Bounds on the spread of a π₃ hole in 2,2′-bipyrrole

2,2′-Bipyrrole, C₈H₈N₂, has the SMILES c1c[nH]c(-c2ccc[nH]2)c1, whose order numbers its heavy atoms. It is held planar, with these (y, z) in Å and their images under (y, z) → (−y, −z): C1 (−0.66, −2.91), C2 (0.71, −2.85), N3 (1.07, −1.53), C4 (−0.05, −0.72), C6 (1.15, 1.58). Hydrogens lie on the outer bisectors, with C–H = 1.09 Å and N–H = 1.01 Å. Ĥ is the Coulomb Hamiltonian of 8 of its 12 valence π electrons (62 electrons in all are frozen) in 8 orbitals: π₃² π₄² π₅² π₆² of Hartree–Fock (RHF) in 6-31G, and the 4 virtual π combinations closest to the STO-3G space. Its rounded integrals define a finite-basis problem, not the continuum one. Energies are in eV, with totals counted from E(RHF) = −416.309 Eh. The Fock levels are π₃ −9.65 (17% each on C4 and C5), π₄ −9.56, π₅ −9.36 (24% each on C1 and C7), π₆ −6.73 (18% each on C2 and C8), π₇ 5.73 (15% each on C10 and C6), π₈ 8.76 (20% each on C2 and C8), π₉ 9.50 (23% each on C1 and C7) and π₁₀ 11.27 (25% each on C4 and C5). Percentages are uncertified weights of orbitals on atoms and, below, of vectors in excitations i → a of the RHF determinant (only the largest are listed).

ψ is the lowest of 900 ¹Ag states (in C₂h). An electron is suddenly removed from π₃. Bound the probability F(t) that the ion is left less than t above ψ, from k Lanczos steps on the normalized hole state. Their diagonal and off-diagonal elements a_k and b_k are fixed by its first 2k energy moments (ψ comes from an untimed, verified diagonalization). Bounds are rounded outwards. Widths are taken from the printed bounds; other table entries, intermediate steps and diagnostics use unrounded values.

The π₃ spin orbital has occupation 0.9805, and its hole spreads over 1176 ²Au states with mean a₁ = 10.029, against Koopmans' 9.65. The variance, b₁² = 2.098², is 16% π₆² → π₇, 13% π₃ π₅ → π₉ and 12% π₃ π₆ → π₁₀. By Cantelli, F(6) ≤ 2.098²/(2.098² + 4.029²) ≈ 0.214 and F(18) ≥ 7.971²/(2.098² + 7.971²) ≈ 0.935.

With a₂ = 20.100 and b₂ = 5.538, the orthonormal polynomials at t = 12 are p₁ = 1.971/2.098 = 0.9395 and p₂ = (−8.100×0.9395 − 2.098)/5.538 = −1.7530. So a line at 12 can hold at most 1/(1 + 0.9395² + 1.7530²) ≈ 0.202. It does so when the Lanczos matrix is extended to 3×3 with the diagonal element 12 − 5.538×0.9395/(−1.7530) ≈ 15.0, which gives the rounded weights 0.7820 at 9.2, 0.2017 at 12 and 0.0163 at 23.9. By the Chebyshev–Markov–Stieltjes inequalities, its weight below t, without and with that line, encloses the true one: F(12) is in [0.781, 0.984]. No gap is needed.

The chain goes on with (a, b) = (23.2, 9.3), (30.2, 10.2), …, and 32 steps take 17 ms. The table bounds F(t), and its last row the most that any cell of a fine partition of the energy axis can hold:
t | k = 1 | k = 2 | k = 4 | k = 8 | k = 16 | k = 32
6 | [0, 0.214] | [0, 0.040] | [0, 0.005] | [0, 0.001] | [0, 0.001] | [0, 0.001]
8 | [0, 0.517] | [0, 0.203] | [0, 0.048] | [0, 0.004] | [0, 0.001] | [0, 0.001]
9 | [0, 0.807] | [0, 0.624] | [0, 0.387] | [0, 0.087] | [0, 0.044] | [0, 0.001]
10 | [0, 1] | [0.088, 0.978] | [0.409, 0.947] | [0.765, 0.896] | [0.832, 0.885] | [0.880, 0.881]
11 | [0.176, 1] | [0.583, 0.982] | [0.778, 0.958] | [0.847, 0.918] | [0.874, 0.889] | [0.880, 0.881]
12 | [0.468, 1] | [0.781, 0.984] | [0.853, 0.968] | [0.864, 0.958] | [0.878, 0.919] | [0.880, 0.881]
14 | [0.781, 1] | [0.894, 0.989] | [0.903, 0.985] | [0.931, 0.979] | [0.955, 0.972] | [0.961, 0.962]
18 | [0.935, 1] | [0.945, 0.999] | [0.960, 0.994] | [0.968, 0.989] | [0.973, 0.985] | [0.977, 0.981]
any one line | ≤ 1 | ≤ 0.98 | ≤ 0.93 | ≤ 0.89 | ≤ 0.83 | ≤ 0.70

Diagonalization (uncertified) finds the main lines 0.18 at 9.18 (69% π₅ hole), 0.70 at 9.48 (65% π₃ hole), 0.081 at 12.44 (69% π₆² → π₇) and 0.0081 at 14.50 (39% π₄ π₆ → π₇). By k = 32, at least 30% of the π₃ hole is provably outside its strongest line.

For each hole, the same bounds on F at a window's two ends bound the weight in it:
hole | occupation | a₁ | b₁ | k | heaviest Ritz line | window | weight in it
π₃ | 0.980 | 10.03 | 2.10 | 32 | 0.696 at 9.48 | 7 to 11 | [0.880, 0.881]
π₄ | 0.982 | 9.95 | 2.20 | 32 | 0.919 at 9.35 | 7 to 11 | [0.919, 0.920]
π₅ | 0.981 | 9.79 | 2.14 | 32 | 0.734 at 9.18 | 7 to 11 | [0.930, 0.931]
π₆ | 0.967 | 7.36 | 2.32 | 32 | 0.956 at 6.90 | 5 to 9 | [0.956, 0.957]